Nine strictly correlated electrons in a Gaussian dot with a Gaussian core

In the continuous plane, nine electrons have a density ρ that is the sum of a part ∝ exp(−r²), holding 4, and a part ∝ exp(−r²/4), holding 5. Pairs at distance d repel with w = 1/d − 1/√(d² + 16). V is the least mean repulsion of any plan, a joint distribution of the 9 positions with density ρ.

Bounds on V are rounded outwards (lower ones down, upper ones up), and percentages come from the printed numbers unless stated otherwise.

A first bound uses only ∫r²ρ = 4·1 + 5·4 = 24. As Σ_{i<j} d² = 9Σ|r_i|² − |Σr_i|², the mean d² of the 36 pairs is at most (1/4)·24 = 6, and since w is falling and convex in d², V is at least 36 times w at that d²: V ≥ 7.0.

Upper bounds. The mean number N(r) within r is 1, 2, … at r = 0.455, 0.675, 0.873, 1.08, 1.30, 1.58, 1.96, 2.54. Cut ρ into 1800 thin annuli of equal weight, deal them into 200 equally likely configurations, optimize each one's angles and rotate it at random. Placing electrons at N(r) = t, 1 + t, 2 + t, … for 0 < t < 1 gives V ≤ 13.0132, the zigzag t, 2 − t, 2 + t, 4 − t, 4 + t, … gives 12.9127, and annealing the deal gives 12.8856 (8 s).

Lower bounds. Suppose w ≥ g = u(r) + u(r′) + Σ_{l≤L} K_l(r, r′) cos lθ at all radii and mutual angles θ, where each kernel K_l is positive semidefinite. Summed over all pairs and self-pairs, its term is a sum of squared multipole moments, which average at least those of ρ (zero for l > 0). So V ≥ 8∫ρu + ½∬ρρK₀ − ½Σ∫ρK_l(r, r). A semidefinite program finds g in 18 radial splines, and interval arithmetic checks it everywhere, lowering it slightly where needed. Gaps to the best plan are relative to its repulsion:
L | unknowns | V ≥ | gap | time | g at r = r′ = 1.2
0 | 171 | 8.4587 | 34% | 6 s | 0.202
1 | 342 | 11.6745 | 9.4% | 7 s | 0.352 + 0.203 cos θ
2 | 513 | 12.6105 | 2.1% | 8 s | 0.442 + 0.330 cos θ + 0.090 cos 2θ
3 | 684 | 12.8457 | 0.31% | 9 s | 0.494 + 0.408 cos θ + 0.144 cos 2θ + 0.038 cos 3θ
4 | 855 | 12.8641 | 0.17% | 10 s | 0.512 + 0.435 cos θ + 0.165 cos 2θ + 0.052 cos 3θ + 0.010 cos 4θ
6 | 1197 | 12.8658 | 0.15% | 15 s | 0.511 + 0.435 cos θ + 0.165 cos 2θ + 0.052 cos 3θ + 0.009 cos 4θ
Terms of g under 0.0005 in size are left out.

So 12.8658 ≤ V ≤ 12.8856. What follows is uncertified. In the best plan, multipole fluctuations account for 8% of the unrounded gap (l = 1), 11% (l = 2), 17% (l = 3) and 3% (l = 4). The rest is any other l, w − g on the plan's pairs, and discretization.

The bound's derivative approximates the Kantorovich potential v = δV/δρ; a trap −v would balance the repulsion. The last three columns are averages over the best plan, for an electron at r and for the count within r:
r | N(r) | ρ | v − v(3.6) | outward force | distance to nearest neighbour | count's variance
0.2 | 0.21 | 1.6 | 4.91 | 1.0 | 0.88 | 0.16
0.35 | 0.61 | 1.5 | 4.71 | 1.6 | 0.86 | 0.24
0.56 | 1.45 | 1.3 | 4.31 | 2.2 | 0.87 | 0.30
0.74 | 2.33 | 1.1 | 3.89 | 2.5 | 0.90 | 0.49
0.91 | 3.19 | 0.88 | 3.46 | 2.5 | 0.90 | 0.17
1.1 | 4.11 | 0.67 | 2.99 | 2.4 | 0.99 | 0.39
1.3 | 4.98 | 0.50 | 2.52 | 2.2 | 1.1 | 0.32
1.5 | 5.73 | 0.36 | 2.10 | 2.0 | 1.2 | 0.21
1.8 | 6.62 | 0.23 | 1.57 | 1.6 | 1.4 | 0.36
2.2 | 7.48 | 0.13 | 1.02 | 1.2 | 1.7 | 0.32
2.9 | 8.39 | 0.049 | 0.382 | 0.69 | 2.2 | 0.24
3.6 | 8.80 | 0.016 | 0 | 0.42 | 2.8 | 0.16

How closely the rounded series for g follow w at r = r′ = 1.2:
θ | w | L = 1 | L = 2 | L = 4 | L = 6
15° | 2.943 | 0.548 | 0.839 | 1.117 | 1.115
30° | 1.363 | 0.528 | 0.773 | 0.966 | 0.966
45° | 0.845 | 0.496 | 0.675 | 0.773 | 0.773
60° | 0.594 | 0.454 | 0.562 | 0.590 | 0.590
75° | 0.450 | 0.405 | 0.449 | 0.450 | 0.448
90° | 0.359 | 0.352 | 0.352 | 0.357 | 0.355
105° | 0.299 | 0.299 | 0.279 | 0.298 | 0.297
120° | 0.259 | 0.251 | 0.232 | 0.259 | 0.259
150° | 0.215 | 0.176 | 0.201 | 0.213 | 0.212
180° | 0.202 | 0.149 | 0.202 | 0.200 | 0.198

Each program's dual is a relaxed pair distribution. In any plan 9 + 2⟨Σ_{i<j} cos lθ⟩ is a mean square, but these distributions need to keep it nonnegative only for l ≤ L:
l | L = 1 | L = 2 | L = 4 | L = 6 | plan
1 | 0.4 | 0.2 | 0.3 | 0.3 | 0.2
2 | −56 | 1.6 | 0.3 | 0.3 | 0.2
3 | 29 | −44 | 5 | 5 | 4
4 | 63 | 39 | 4 | 3 | 2.2
5 | −21 | 5 | 13 | 13 | 2.8
6 | −27 | 37 | 26 | 32 | 31

Some of the plan's configurations, as radii and angles from the outermost, with their repulsion before rounding:
3.1 at 0°, 2.3 at 170°, 2.1 at 87°, 1.3 at 266°, 1.1 at 330°, 0.89 at 204°, 0.86 at 42°, 0.75 at 125°, 0.14 at 290°: repulsion 12.7
2.9 at 0°, 2.4 at 150°, 1.7 at 75°, 1.4 at 256°, 1.1 at 319°, 1.0 at 194°, 0.73 at 29°, 0.66 at 119°, 0.24 at 263°: repulsion 12.9
3.9 at 0°, 1.9 at 143°, 1.7 at 71°, 1.5 at 250°, 1.3 at 316°, 0.92 at 191°, 0.80 at 19°, 0.54 at 110°, 0.32 at 275°: repulsion 12.8
2.8 at 0°, 2.2 at 132°, 1.7 at 245°, 1.5 at 65°, 1.2 at 308°, 1.1 at 185°, 0.65 at 12°, 0.55 at 115°, 0.38 at 252°: repulsion 13.1
2.9 at 0°, 2.0 at 126°, 1.9 at 240°, 1.4 at 61°, 1.3 at 304°, 1.1 at 182°, 0.65 at 4°, 0.48 at 111°, 0.43 at 251°: repulsion 13.1